Ising model on the stretched triangular lattice, with J₁, J₂, J₄, W and h

The infinite stretched triangular lattice consists of the integer points (x, y) with x + y even, with metric R² = x² + 5y². Each site has a spin σ = ±1, and H = Σ J σᵢσⱼ + Σ W σᵢσⱼσₖ − Σ h σᵢ, counting each pair once, with couplings labelled by symmetry class. W acts on every image of the triangle (−2,0), (0,0), (1,1) (4 per site).

class | R² | example | pairs per site
1 | 4 | (0,0) to (2,0) | 1
2 | 6 | (0,0) to (1,1) | 2
4 | 16 | (0,0) to (4,0) | 1

Bound the ground-state energy per site, E₀, for (J₁, J₂, J₄, W, h) = (3, 1, −2, 1, 3), (10, −4, 4, −1, 4) and (4, 3, −2, 2, 1).

With spatial averages M = ⟨σ⟩, C = ⟨σᵢσⱼ⟩ and T = ⟨σᵢσⱼσₖ⟩, the energy per site is E = J₁C₁ + 2J₂C₂ + J₄C₄ + 4WT − hM. An inequality that holds in every state of a small cluster can be averaged over all the cluster's symmetry images. That makes it a linear constraint on these moments in any configuration, periodic or not. Below, a, b, c, … are the values on a cluster's sites, in order, and brackets give the classes of their pairs. Each step adds a constraint that the last optimum violates, and minimizes E again. The steps were picked from a wider search, with the final certificate known.

For (3, 1, −2, 1, 3), E = −3M + 3C₁ + 2C₂ − 2C₄ + 4T. Term by term, E ≥ −14 at the moments (M, C₁, C₂, C₄, T) = (1, −1, −1, 1, −1).
On the pair a (0,0), b (1,1) [in class 2], L₁ = ⟨(1−a)(1−b)⟩ = 1 − 2M + C₂ ≥ 0. It was −2 at the last optimum; now linear programming gives E ≥ −11 at (0, −1, −1, 1, −1).
On the triangle a (0,0), b (2,0), c (1,1) [ab in class 1; ac, bc in 2], ⟨(a+b+c)²⟩ = 3 + 2C₁ + 4C₂ ≥ 1, as the sum is odd, so L₂ = 1 + C₁ + 2C₂ ≥ 0. It was −2; now E ≥ −21/2 at (1/2, −1, 0, 1, −1).
On (0,0), (2,0) [in class 1], L₃ = ⟨(1−a)(1−b)⟩ = 1 − 2M + C₁ ≥ 0. It was −1; now E ≥ −9 at (0, −1, 0, 1, −1).
On (−2,0), (0,0), (1,1) [ab in class 1; abc in T], ⟨(1−a)(1−b)(1+c) + (1+a)(1+b)(1+c)⟩ = 2 + 2M + 2C₁ + 2T, so L₄ = 1 + M + C₁ + T ≥ 0. It was −1; now E ≥ −26/3 at (1/3, −1/3, −1/3, 1, −1).
On the parallelogram a (0,0), b (2,0), c (−1,1), d (1,1), add these lines, whose means follow the arrows:
  ad → C₂
  abc + bcd → 2T
Over 2⁴ states the least sum is −1, so L₅ = 1 + C₂ + 2T ≥ 0. It was −4/3; now E ≥ −46/7 at (1/7, −5/7, −1/7, 1, −3/7).
On the sites of L₅, add:
  −(a + d) → −2M
  ab + cd → 2C₁
  2ad + ac + bd → 4C₂
  abc + bcd → 2T
Over 2⁴ states the least sum is −2, so L₆ = 1 − M + C₁ + 2C₂ + T ≥ 0. It was −4/7; now E ≥ −32/5 at (1/5, −3/5, 1/5, 1, −3/5).
On a (−2,0), b (0,0), c (2,0), d (1,1), add:
  d − (b + c) → −M
  bc → C₁
  −(bd + cd) → −2C₂
  −ac → −C₄
  abd → T
Over 2⁴ states the least sum is −2, so L₇ = 2 − M + C₁ − 2C₂ − C₄ + T ≥ 0. It was −4/5; now E ≥ −11/2 at (1/2, 0, 0, 1, −1/2).
The certificate is E + 11/2 = (1/2)L₅ + (15/8)L₆ + (9/8)L₇ + (7/8)(1 − C₄), in which no term is negative. From above, a search of periodic cells suggests σ = −1 only at (0,0), with periods (4,0), (2,2) (4-site cell). Per cell 2 of 4, 4 of 8 and 0 of 4 pairs are antiparallel, which matches the optimum, so E₀ = −11/2.
Relative to the ordering energy (a uniformly random configuration’s energy minus this one’s), 11/2, the gap went 155%, 100%, 91%, 64%, 58%, 19%, 16%, 0, and dropping one constraint reopens it to 9.1% (L₅), 19% (L₆) or 16% (L₇). For general couplings the multipliers are h − J₁ on L₃, (4W + h − 2J₁)/2 on L₅, (10J₁ + 4J₂ − 4W − 5h)/8 on L₆, (6J₁ − 4J₂ + 4W − 3h)/8 on L₇ and (4J₂ + 3h − 6J₁ − 8J₄ − 4W)/8 on (1 − C₄). Varying h alone, the proof holds for 3 ≤ h ≤ 6.

For (10, −4, 4, −1, 4), E = −4M + 10C₁ − 8C₂ + 4C₄ − 4T. With L₁ to L₇, E ≥ −26 at (0, −1, 1, −1, 1).
On the sites of L₂, (a+b−c)² ≥ 1 gives L₈ = 1 + C₁ − 2C₂ ≥ 0. It was −2; now E ≥ −18 at (0, −1, 0, −1, 1).
On (−2,0), (0,0), (2,0) [ab, bc in 1; ac in 4], (a+b+c)² ≥ 1 gives L₉ = 1 + 2C₁ + C₄ ≥ 0. It was −2; now E ≥ −14 at (1/2, 0, 1/2, −1, 1).
On (0,0), (4,0) [in class 4], L₁₀ = ⟨(1−a)(1−b)⟩ = 1 − 2M + C₄ ≥ 0. It was −1; now E ≥ −38/3 at (1/3, −1/3, 1/3, −1/3, 1).
On the sites of L₄, ⟨(1−a)(1−b)(1−c) + (1+a)(1+b)(1−c)⟩ = 2 − 2M + 2C₁ − 2T, so L₁₁ = 1 − M + C₁ − T ≥ 0. It was −2/3; now E ≥ −12 at (0, 0, 1/2, −1, 1).
On (−2,0), (0,0), (1,1) [bc in class 2; abc in T], ⟨(1+a)(1−b)(1+c) + (1+a)(1+b)(1−c)⟩ = 2 + 2M − 2C₂ − 2T, so L₁₂ = 1 + M − C₂ − T ≥ 0. It was −1/2; now E ≥ −78/7 at (1/7, −1/7, 3/7, −5/7, 5/7).
On a (0,0), b (2,0), c (−1,1), d (3,1), add:
  cd → C₄
  −(abc + abd) → −2T
Over 2⁴ states the least sum is −1, so L₁₃ = 1 + C₄ − 2T ≥ 0. It was −8/7; now E ≥ −10 at (1/3, −1/3, 1/3, −1/3, 1/3).
On a (−2,0), b (0,0), c (2,0), d (−1,1), e (1,1), add:
  −(d + e) − 4(a + c) − 6b → −16M
  7(ab + bc) + 2de → 16C₁
  −(bd + be) − 3(ad + ce) → −8C₂
  4ac → 4C₄
  −(ade + cde) − 3(abe + bcd) → −8T
Over 2⁵ states the least sum is −12, so L₁₄ = 3 − 4M + 4C₁ − 2C₂ + C₄ − 2T ≥ 0. It was −4/3; now E ≥ −62/7 at (1/7, −1/7, 3/7, −5/7, 1/7).
The certificate is E + 62/7 = (22/7)L₈ + (12/7)L₉ + (2/7)L₁₀ + (8/7)L₁₃ + (6/7)L₁₄. Take σ = −1 only where x ≡ 0, 1, 2 mod 7 (7-site cell). Per cell 4 of 7, 4 of 14 and 6 of 7 pairs are antiparallel, which matches the optimum, so E₀ = −62/7.
Relative to the ordering energy, 62/7, the gap went 194%, 103%, 58%, 43%, 35%, 26%, 13%, 0, and dropping one constraint reopens it to 35% (L₈), 26% (L₉), 1.6% (L₁₀), 13% (L₁₃) or 13% (L₁₄). As C₄ = −5/7 + (2/7)L₈ + (3/7)L₉ + (4/7)L₁₀ + (2/7)L₁₃ − (2/7)L₁₄, any configuration within ε of E₀ has −5/7 − (1/3)ε ≤ C₄ ≤ −5/7 + 2ε.

For (4, 3, −2, 2, 1), E = −M + 4C₁ + 6C₂ − 2C₄ + 8T. With L₁ to L₁₄, E ≥ −8 at (0, −1/2, 0, 1, −1/2).
On the sites of L₁₄, add:
  a + c → 2M
  2de → 2C₁
  2(bd + be) → 4C₂
  −2ac → −2C₄
  2(abe + bcd) + ade + cde → 6T
Over 2⁵ states the least sum is −4, so L₁₅ = 2 + M + C₁ + 2C₂ − C₄ + 3T ≥ 0. It was −1; now E ≥ −33/5 at (1/5, −3/5, 1/5, 1/5, −3/5).
The certificate is E + 33/5 = (1/10)L₄ + (3/5)L₅ + (19/10)L₆ + (3/5)L₇ + (7/5)L₁₅. Take σ = −1 only where x ≡ 0, 1 mod 5 (5-site cell). Per cell 4 of 5, 4 of 10 and 2 of 5 pairs are antiparallel, which matches the optimum, so E₀ = −33/5.
Relative to the ordering energy, 33/5, the gap went 21%, 0, and dropping one constraint reopens it to 6.1% (L₅), 6.1% (L₆) or 21% (L₁₅). Dropping just L₄ or L₇ costs nothing. For general couplings the multipliers are (6J₁ − 4J₂ + 8J₄ + 4W − 3h)/10 on L₄, (4J₄ + 12W + h − 2J₁ − 2J₂)/5 on L₅, (4J₁ + 4J₂ + 2J₄ − 4W + 3h)/10 on L₆, (J₁ − 4J₂ − 2J₄ + 4W + 2h)/10 on L₇ and (4J₂ − J₁ − 8J₄ − 4W − 2h)/10 on L₁₅. Varying J₄ alone, the proof holds for −17/8 ≤ J₄ ≤ −1/4. Below −17/8 the structure is beaten by σ = −1 only at (0,0), with periods (4,0), (2,2) (4-site cell), with moments (1/2, 0, 0, 1, −1/2).

The searches whose results were kept took 0.4 s.